H₄³⁺ as an irregular cluster: a two-sided bound from Temple's inequality, with the next level bounded by Sturmians

An electron moves around these fixed nuclei, with positions (x, y, z) in bohr:
  1: charge 1 at (0.15, 0.16, −0.3)
  2: charge 1 at (−0.57, 0.29, 0.14)
  3: charge 1 at (−0.29, −0.46, −0.01)
  4: charge 1 at (0.71, 0.02, 0.17)
E is the ground-state energy. In atomic units, without the constant repulsion between the nuclei, H = −∇²/2 + V, where V is the sum over the nuclei of −(charge)/(distance from the nucleus). Write Δ for ∇².
A variational calculation with many Gaussians gives E ≈ −3.8338 (computed). It guides the search, but the proof does not rely on it. The task is to bound E from both sides, without a basis set. Proved bounds are rounded outwards at each step, and the window comes from the printed bounds.

Let E₁ be the next level. On these states (H − E)(H − E₁) ≥ 0, as no level lies between. For a trial state with mean ⟨H⟩ < E₁ and variance σ² = ⟨H²⟩ − ⟨H⟩², that gives
  ⟨H⟩ − σ²/(E₁ − ⟨H⟩) ≤ E ≤ ⟨H⟩ (Temple's inequality).
E₁ may be replaced by a proved lower bound that is still above ⟨H⟩, but not by a variational estimate, which is too high. So first bound E₁ from below.

Let T = (k² − ∇²)/2. By the Birman–Schwinger principle, H has as many levels below −k²/2 as −kT⁻¹V has eigenvalues above k. For one nucleus of charge Z, that operator's eigenvalues are Z/n, and its eigenfunctions are the Sturmians of shell n, which are hydrogen-like orbitals that all have the exponent k. Keep the shells n ≤ N on each nucleus, and raise its other eigenvalues to Z/(N + 1). In the inner product ⟨f|T|g⟩, that gives
  −kT⁻¹V ≤ C + F,
where the number C is the sum of Z/(N + 1) over the nuclei, and F is the sum of Z(1/n − 1/(N + 1)) times the projection on each shell that is kept. F has finite rank, so its eigenvalues are those of a small matrix of the Sturmians' overlaps. These are polynomials times exponentials, such as (1 + kR) exp(−kR) for two 1s Sturmians a distance R apart. If C plus F's second largest eigenvalue on these states is at most k, then E₁ ≥ −k²/2. Here are the smallest such k, rounded up, as shells are added:
  N | size of the matrix | C | k | F's two largest eigenvalues | −k²/2, rounded down
  1 | 4 | 2.000 | 2.45 | 1.022, 0.445 | −3.01
  2 | 20 | 1.333 | 2.12 | 1.727, 0.785 | −2.25
  3 | 56 | 1.000 | 2.08 | 2.065, 1.072 | −2.17
At k = 2.08, the condition was verified in interval arithmetic, which proves E₁ ≥ −2.17.

Terms that are alike share a coefficient, and are written as sums:
  Σ is over all the nuclei
  Σ_A is over nucleus 1
  Σ_B is over nucleus 2
  Σ_C is over nucleus 3
  Σ_K is over the pair (1, 4), 0.74 apart
  Σ_L is over the pair (1, 3), 0.81 apart
  Σ_M is over the pair (2, 3), 0.81 apart
  Σ_N is over the pair (1, 2), 0.85 apart
  Σ_O is over the pair (3, 4), 1.1 apart
  Σ_U is over the triple (1, 3, 4)
Inside a sum, a, b and d are the electron's distances from the first, second and third nucleus. So |∇a| = 1 and Δa = 2/a, and c = ∇a·∇b is the cosine of the angle between the directions to the two nuclei. Also r² = x² + y² + z².

Now take ψ = P, with P a combination of Slater-like functions, so that Hψ = VP − ΔP/2. The variance is the mean square of Hψ/ψ − ⟨H⟩, the deviation of the local energy. The tables of regions show where that is large, but do not steer the search. Each round scans a fixed list of functions, with exponents and constants sized from the variational calculation, skipping any that are nearly combinations of those in use. Of the candidates that do not raise ⟨H⟩ too far, it keeps the one that gives the least σ². The others shown are sampled afterwards, favouring a low σ² or ⟨H⟩ but leaving out near-ties with the one kept. These rounds are only computed, and the last state is then treated rigorously.

Using the computed E, draw an exponent at random near 0.9√(−2E), and round it. Start with equal orbitals on all the nuclei, P = Σ(exp(−2.4a)).
Then ⟨H⟩ ≈ −3.74 and σ² ≈ 2.3. Temple's correction is about 2.3/1.6 ≈ 1.4.

Round 1. The variance comes from these regions:
  region | probability | share of σ² | mean deviation there
  within 0.3 of nucleus 1 | 5% | 14% | 0.7
  within 0.3 of nucleus 2 | 4% | 23% | 1.9
  within 0.3 of nucleus 3 | 4% | 20% | 1.5
  within 0.3 of nucleus 4 | 4% | 27% | 2.4
  in between | 74% | 16% | −0.4
  over 1 from every nucleus | 9% | under 0.5% | 0.05
Some of the candidates have these Laplacians:
  f = Σ_O((b − a) exp(−2.4b)), Δf = Σ_O((−2/a + 2/b − 9.6 + 4.8a/b − 5.76a + 5.76b + 4.8c) exp(−2.4b)).
  f = Σ_L(exp(−1.2a − 1.2b)/(a + b)), Δf = Σ_L((−2.4/(a(a + b)) − 2.4/(b(a + b)) + 2.88(1 + c)/(a + b) − 2/(a(a + b)²) − 2/(b(a + b)²) + 4.8(1 + c)/(a + b)² + 4(1 + c)/(a + b)³) exp(−1.2a − 1.2b)).
  f = exp(−2.4√(0.5 + r²)), Δf = (5.76r²/(0.5 + r²) + 2.4r²/((0.5 + r²)√(0.5 + r²)) − 7.2/√(0.5 + r²)) exp(−2.4√(0.5 + r²)).
  f = Σ_O((a² − b²) exp(−6a)), Δf = Σ_O((−36a + 12b²/a + 36a² − 36b² + 24bc) exp(−6a)).
  f = Σ_L((a + b)² exp(−1.2a − 1.2b)), Δf = Σ_L((4(a + b)/a − 2.4(a + b)²/a + 4(a + b)/b − 2.4(a + b)²/b + 4(1 + c) − 9.6(1 + c)(a + b) + 2.88(1 + c)(a + b)²) exp(−1.2a − 1.2b)).
With the coefficients that minimize σ² for each of the 90 candidates, the results include:
  function | its coefficient | ⟨H⟩ | σ²
  Σ_O((b − a) exp(−2.4b)) | 0.43 | −3.775 | 1.68
  Σ_L(exp(−1.2a − 1.2b)/(a + b)) | no gain (meaning under about 1%)
  exp(−2.4√(0.5 + r²)) | 7.8 | −3.819 | 0.102
  Σ_O((a² − b²) exp(−6a)) | 0.20 | −3.752 | 1.87
  Σ_U((a + b + d) exp(−0.8a − 0.8b − 0.8d)) | 2.0 | −3.684 | 0.547
  Σ_L((a + b)² exp(−1.2a − 1.2b)) | 0.77 | −3.527 | 1.10
Keep exp(−2.4√(0.5 + r²)). Rounded, P = Σ(exp(−2.4a)) + 8 exp(−2.4√(0.5 + r²)).
Then ⟨H⟩ ≈ −3.819 and σ² ≈ 0.10. Temple's correction is about 0.10/1.6 ≈ 0.063.

Round 2. The variance comes from these regions:
  region | probability | share of σ² | mean deviation there
  within 0.3 of nucleus 1 | 5% | 23% | −0.6
  within 0.3 of nucleus 2 | 3% | 9% | −0.2
  within 0.3 of nucleus 3 | 4% | 8% | −0.35
  within 0.3 of nucleus 4 | 2% | 15% | within ±0.05
  in between | 75% | 35% | 0.02
  over 1 from every nucleus | 11% | 10% | 0.30
Some of the candidates have these Laplacians:
  f = Σ_L(exp(−1.2a − 1.2b)), Δf = Σ_L((−2.4/a − 2.4/b + 2.88(1 + c)) exp(−1.2a − 1.2b)).
  f = Σ_K((a + b)² exp(−1.2a − 1.2b)), Δf = Σ_K((4(a + b)/a − 2.4(a + b)²/a + 4(a + b)/b − 2.4(a + b)²/b + 4(1 + c) − 9.6(1 + c)(a + b) + 2.88(1 + c)(a + b)²) exp(−1.2a − 1.2b)).
  f = Σ_K(exp(−2.4b)/(2 + a)), Δf = Σ_K((−4.8/(b(2 + a)) + 5.76/(2 + a) − 2/(a(2 + a)²) + 4.8c/(2 + a)² + 2/(2 + a)³) exp(−2.4b)).
  f = Σ_L(exp(−2.4a − 1.2b)), Δf = Σ_L((−4.8/a − 2.4/b + 1.44(5 + 4c)) exp(−2.4a − 1.2b)).
With the coefficients that minimize σ² for each of the 89 candidates, the results include:
  function | its coefficient | ⟨H⟩ | σ²
  Σ_O((b − a) exp(−2.4b)) | 0.16 | −3.821 | 0.0846
  Σ_L(exp(−1.2a − 1.2b)) | 1.2 | −3.823 | 0.0740
  Σ_K((a + b)² exp(−1.2a − 1.2b)) | −0.16 | −3.827 | 0.0852
  Σ_K(exp(−2.4b)/(2 + a)) | −0.47 | −3.820 | 0.0940
  Σ_L(exp(−2.4a − 1.2b)) | 0.85 | −3.824 | 0.0715
  Σ_U((a + b + d) exp(−0.8a − 0.8b − 0.8d)) | −0.39 | −3.826 | 0.0897
  Σ_L((a + b)² exp(−1.2a − 1.2b)) | −0.18 | −3.828 | 0.0803
Keep Σ_L(exp(−2.4a − 1.2b)). Rounded, P = Σ(exp(−2.4a)) + 8 exp(−2.4√(0.5 + r²)) + 0.9 Σ_L(exp(−2.4a − 1.2b)).
Then ⟨H⟩ ≈ −3.825 and σ² ≈ 0.073. Temple's correction is about 0.073/1.7 ≈ 0.043.

Round 3. The variance comes from these regions:
  region | probability | share of σ² | mean deviation there
  within 0.3 of nucleus 1 | 5% | 6% | −0.05
  within 0.3 of nucleus 2 | 3% | 14% | −0.3
  within 0.3 of nucleus 3 | 4% | 7% | −0.28
  within 0.3 of nucleus 4 | 3% | 18% | −0.1
  in between | 75% | 45% | within ±0.005
  over 1 from every nucleus | 10% | 10% | 0.26
Some of the candidates have these Laplacians:
  f = Σ_L(exp(−2.4b)/(0.5 + a)), Δf = Σ_L((−4.8/(b(0.5 + a)) + 5.76/(0.5 + a) − 2/(a(0.5 + a)²) + 4.8c/(0.5 + a)² + 2/(0.5 + a)³) exp(−2.4b)).
  f = Σ_C(a² exp(−2.4a)), Δf = Σ_C((6 − 14.4a + 5.76a²) exp(−2.4a)).
  f = Σ_M(exp(−3a − 3b)), Δf = Σ_M((−6/a − 6/b + 18 + 18c) exp(−3a − 3b)).
  f = z² exp(−2.4√(0.5 + r²))/(0.5 + r²), Δf = (2/(0.5 + r²) − 16.8z²/((0.5 + r²)√(0.5 + r²)) − 14z²/(0.5 + r²)² + 5.76r²z²/(0.5 + r²)² + 12r²z²/((0.5 + r²)²√(0.5 + r²)) + 8r²z²/(0.5 + r²)³) exp(−2.4√(0.5 + r²)).
  f = y² exp(−2.4√(0.5 + r²))/(0.5 + r²), Δf = (2/(0.5 + r²) − 16.8y²/((0.5 + r²)√(0.5 + r²)) − 14y²/(0.5 + r²)² + 5.76r²y²/(0.5 + r²)² + 12r²y²/((0.5 + r²)²√(0.5 + r²)) + 8r²y²/(0.5 + r²)³) exp(−2.4√(0.5 + r²)).
  f = x² exp(−4√(0.5 + r²)), Δf = (2 + 16r²x²/(0.5 + r²) + 4r²x²/((0.5 + r²)√(0.5 + r²)) − 28x²/√(0.5 + r²)) exp(−4√(0.5 + r²)).
With the coefficients that minimize σ² for each of the 88 candidates, the results include:
  function | its coefficient | ⟨H⟩ | σ²
  Σ_L((a + b)² exp(−1.2a − 1.2b)) | −0.14 | −3.829 | 0.0617
  Σ_L(exp(−2.4b)/(0.5 + a)) | 0.11 | −3.824 | 0.0701
  Σ_C(a² exp(−2.4a)) | −0.46 | −3.828 | 0.0615
  Σ_M(exp(−3a − 3b)) | 1.2 | −3.826 | 0.0605
  z² exp(−2.4√(0.5 + r²))/(0.5 + r²) | −1.3 | −3.826 | 0.0638
  y² exp(−2.4√(0.5 + r²))/(0.5 + r²) | no gain
  x² exp(−4√(0.5 + r²)) | 12 | −3.824 | 0.0546
Keep x² exp(−4√(0.5 + r²)). Rounded, P = Σ(exp(−2.4a)) + 8.5 exp(−2.4√(0.5 + r²)) + Σ_L(exp(−2.4a − 1.2b)) + 10x² exp(−4√(0.5 + r²)).
Then ⟨H⟩ ≈ −3.824 and σ² ≈ 0.055. Temple's correction is about 0.055/1.7 ≈ 0.032.

Round 4. The variance comes from these regions:
  region | probability | share of σ² | mean deviation there
  within 0.3 of nucleus 1 | 5% | 7% | −0.15
  within 0.3 of nucleus 2 | 3% | 14% | −0.3
  within 0.3 of nucleus 3 | 4% | 13% | −0.38
  within 0.3 of nucleus 4 | 3% | 12% | −0.1
  in between | 75% | 41% | 0.01
  over 1 from every nucleus | 10% | 13% | 0.26
Some of the candidates have these Laplacians:
  f = Σ_M(exp(−2.4a − 1.2b)), Δf = Σ_M((−4.8/a − 2.4/b + 1.44(5 + 4c)) exp(−2.4a − 1.2b)).
  f = Σ_N(a² exp(−2.4b)), Δf = Σ_N((6 − 4.8a²/b + 5.76a² − 9.6ac) exp(−2.4b)).
  f = Σ_O(ab exp(−1.2a − 1.2b)), Δf = Σ_O((2a/b + 2b/a − 2.4a(2 + c) − 2.4b(2 + c) + 2c + 2.88ab(1 + c)) exp(−1.2a − 1.2b)).
With the coefficients that minimize σ² for each of the 87 candidates, the results include:
  function | its coefficient | ⟨H⟩ | σ²
  Σ_L(exp(−1.2a − 1.2b)/(a + b)) | 0.12 | −3.8242 | 0.0539
  Σ_M(exp(−2.4a − 1.2b)) | 0.50 | −3.8263 | 0.0476
  Σ_C(a² exp(−2.4a)) | −0.59 | −3.8288 | 0.0399
  Σ_L((a + b)² exp(−1.2a − 1.2b)) | −0.19 | −3.8295 | 0.0383
  Σ_N(a² exp(−2.4b)) | −0.19 | −3.8263 | 0.0441
  Σ_O(ab exp(−1.2a − 1.2b)) | −0.67 | −3.8296 | 0.0418
Keep Σ_L((a + b)² exp(−1.2a − 1.2b)). Rounded, P = Σ(exp(−2.4a)) + 9 exp(−2.4√(0.5 + r²)) + 0.9 Σ_L(exp(−2.4a − 1.2b)) + 14x² exp(−4√(0.5 + r²)) − 0.2 Σ_L((a + b)² exp(−1.2a − 1.2b)).
Then ⟨H⟩ ≈ −3.829 and σ² ≈ 0.039. Temple's correction is about 0.039/1.7 ≈ 0.023.

Round 5. The variance comes from these regions:
  region | probability | share of σ² | mean deviation there
  within 0.3 of nucleus 1 | 5% | 8% | −0.08
  within 0.3 of nucleus 2 | 3% | 15% | −0.23
  within 0.3 of nucleus 3 | 4% | 9% | −0.23
  within 0.3 of nucleus 4 | 3% | 17% | 0.02
  in between | 77% | 46% | 0.03
  over 1 from every nucleus | 8% | 5% | −0.04
Some of the candidates have these Laplacians:
  f = Σ_A(exp(−2.4a)/(2 + a)), Δf = Σ_A((−4.8/(a(2 + a)) + 5.76/(2 + a) − 2/(a(2 + a)²) + 4.8/(2 + a)² + 2/(2 + a)³) exp(−2.4a)).
  f = Σ_M(exp(−1.2a − 1.2b)/(a + b)), Δf = Σ_M((−2.4/(a(a + b)) − 2.4/(b(a + b)) + 2.88(1 + c)/(a + b) − 2/(a(a + b)²) − 2/(b(a + b)²) + 4.8(1 + c)/(a + b)² + 4(1 + c)/(a + b)³) exp(−1.2a − 1.2b)).
  f = Σ_K((b − a) exp(−2.4b)), Δf = Σ_K((−2/a + 2/b − 9.6 + 4.8a/b − 5.76a + 5.76b + 4.8c) exp(−2.4b)).
  f = Σ_B(a² exp(−4a)), Δf = Σ_B((6 − 24a + 16a²) exp(−4a)).
  f = Σ_K((b² − a²) exp(−4b)), Δf = Σ_K((8a²/b − 24b − 16a² + 16ac + 16b²) exp(−4b)).
With the coefficients that minimize σ² for each of the 86 candidates, the results include:
  function | its coefficient | ⟨H⟩ | σ²
  Σ_A(exp(−2.4a)/(2 + a)) | no gain
  Σ_M(exp(−1.2a − 1.2b)/(a + b)) | 0.25 | −3.8304 | 0.0320
  Σ_K((b − a) exp(−2.4b)) | 0.15 | −3.8306 | 0.0316
  Σ_B(a² exp(−4a)) | −0.87 | −3.8296 | 0.0360
  Σ_K((b² − a²) exp(−4b)) | 0.19 | −3.8305 | 0.0308
Keep Σ_K((b² − a²) exp(−4b)). Rounded, P = Σ(exp(−2.4a)) + 8.4 exp(−2.4√(0.5 + r²)) + 0.7 Σ_L(exp(−2.4a − 1.2b)) + 10x² exp(−4√(0.5 + r²)) − 0.2 Σ_L((a + b)² exp(−1.2a − 1.2b)) + 0.2 Σ_K((b² − a²) exp(−4b)).
Then ⟨H⟩ ≈ −3.831 and σ² ≈ 0.031. Temple's correction is about 0.031/1.7 ≈ 0.018.

Round 6. The variance comes from these regions:
  region | probability | share of σ² | mean deviation there
  within 0.3 of nucleus 1 | 5% | 8% | −0.07
  within 0.3 of nucleus 2 | 3% | 22% | −0.15
  within 0.3 of nucleus 3 | 4% | 11% | −0.15
  within 0.3 of nucleus 4 | 3% | 5% | −0.16
  in between | 77% | 47% | 0.03
  over 1 from every nucleus | 8% | 7% | −0.04
Some of the candidates have these Laplacians:
  f = Σ_M(b² exp(−2.4a)), Δf = Σ_M((6 − 4.8b²/a + 5.76b² − 9.6bc) exp(−2.4a)).
  f = exp(−2.4√(2 + r²)), Δf = (5.76r²/(2 + r²) + 2.4r²/((2 + r²)√(2 + r²)) − 7.2/√(2 + r²)) exp(−2.4√(2 + r²)).
  f = Σ_L(exp(−3a − 3b)), Δf = Σ_L((−6/a − 6/b + 18 + 18c) exp(−3a − 3b)).
  f = Σ_N(ab exp(−3a − 3b)), Δf = Σ_N((2a/b + 2b/a − 6a(2 + c) − 6b(2 + c) + 2c + 18ab(1 + c)) exp(−3a − 3b)).
With the coefficients that minimize σ² for each of the 85 candidates, the results include:
  function | its coefficient | ⟨H⟩ | σ²
  Σ_M(b² exp(−2.4a)) | −0.13 | −3.8306 | 0.0264
  Σ_N(a² exp(−2.4b)) | −0.15 | −3.8306 | 0.0244
  exp(−2.4√(2 + r²)) | −3.4 | −3.8308 | 0.0303
  Σ_L(exp(−3a − 3b)) | no gain
  Σ_N(ab exp(−3a − 3b)) | 3.9 | −3.8313 | 0.0266
Keep Σ_N(a² exp(−2.4b)). Rounded, P = Σ(exp(−2.4a)) + 8 exp(−2.4√(0.5 + r²)) + 0.6 Σ_L(exp(−2.4a − 1.2b)) + 10x² exp(−4√(0.5 + r²)) − 0.13 Σ_L((a + b)² exp(−1.2a − 1.2b)) + 0.2 Σ_K((b² − a²) exp(−4b)) − 0.15 Σ_N(a² exp(−2.4b)).
Then ⟨H⟩ ≈ −3.831 and σ² ≈ 0.025. Temple's correction is about 0.025/1.7 ≈ 0.015.

Round 7. The variance comes from these regions:
  region | probability | share of σ² | mean deviation there
  within 0.3 of nucleus 1 | 5% | 11% | −0.14
  within 0.3 of nucleus 2 | 3% | 13% | −0.23
  within 0.3 of nucleus 3 | 4% | 16% | −0.15
  within 0.3 of nucleus 4 | 3% | 5% | −0.12
  in between | 77% | 48% | 0.03
  over 1 from every nucleus | 8% | 7% | −0.01
Some of the candidates have these Laplacians:
  f = Σ_C(a exp(−6a)), Δf = Σ_C((2/a − 24 + 36a) exp(−6a)).
  f = Σ_K((a + b) exp(−1.2a − 1.2b)), Δf = Σ_K((2/a − 2.4(a + b)/a + 2/b − 2.4(a + b)/b − 4.8(1 + c) + 2.88(1 + c)(a + b)) exp(−1.2a − 1.2b)).
  f = Σ_M(ab exp(−2a − 2b)), Δf = Σ_M((2a/b + 2b/a − 8a − 8b + 2c + 8ab − 4ac − 4bc + 8abc) exp(−2a − 2b)).
  f = y² exp(−4√(0.5 + r²)), Δf = (2 + 16r²y²/(0.5 + r²) + 4r²y²/((0.5 + r²)√(0.5 + r²)) − 28y²/√(0.5 + r²)) exp(−4√(0.5 + r²)).
With the coefficients that minimize σ² for each of the 84 candidates, the results include:
  function | its coefficient | ⟨H⟩ | σ²
  Σ_C(a exp(−6a)) | 0.27 | −3.8306 | 0.0221
  Σ_K((a + b) exp(−1.2a − 1.2b)) | −0.33 | −3.8320 | 0.0207
  Σ_L(exp(−2.4b)/(0.5 + a)) | no gain
  Σ_O((b − a) exp(−2.4b)) | no gain
  Σ_M(ab exp(−2a − 2b)) | 0.40 | −3.8308 | 0.0242
  y² exp(−4√(0.5 + r²)) | 1.5 | −3.8306 | 0.0240
Keep Σ_K((a + b) exp(−1.2a − 1.2b)). Rounded, P = Σ(exp(−2.4a)) + 8 exp(−2.4√(0.5 + r²)) + 0.6 Σ_L(exp(−2.4a − 1.2b)) + 10x² exp(−4√(0.5 + r²)) − 0.06 Σ_L((a + b)² exp(−1.2a − 1.2b)) + 0.23 Σ_K((b² − a²) exp(−4b)) − 0.17 Σ_N(a² exp(−2.4b)) − 0.3 Σ_K((a + b) exp(−1.2a − 1.2b)).
Then ⟨H⟩ ≈ −3.832 and σ² ≈ 0.021. Temple's correction is about 0.021/1.7 ≈ 0.012.
One more round still finds a gain, but only seven rounds were planned, so stop here.

For the last state kept, integration with interval arithmetic on boxes, with separate bounds at the nuclei and far away, gives −3.8325 ≤ ⟨H⟩ ≤ −3.8316 and σ² ≤ 0.0213. Temple's correction is at most 0.0213/1.66 ≤ 0.0129, which proves −3.8454 ≤ E ≤ −3.8316, a window of 0.014.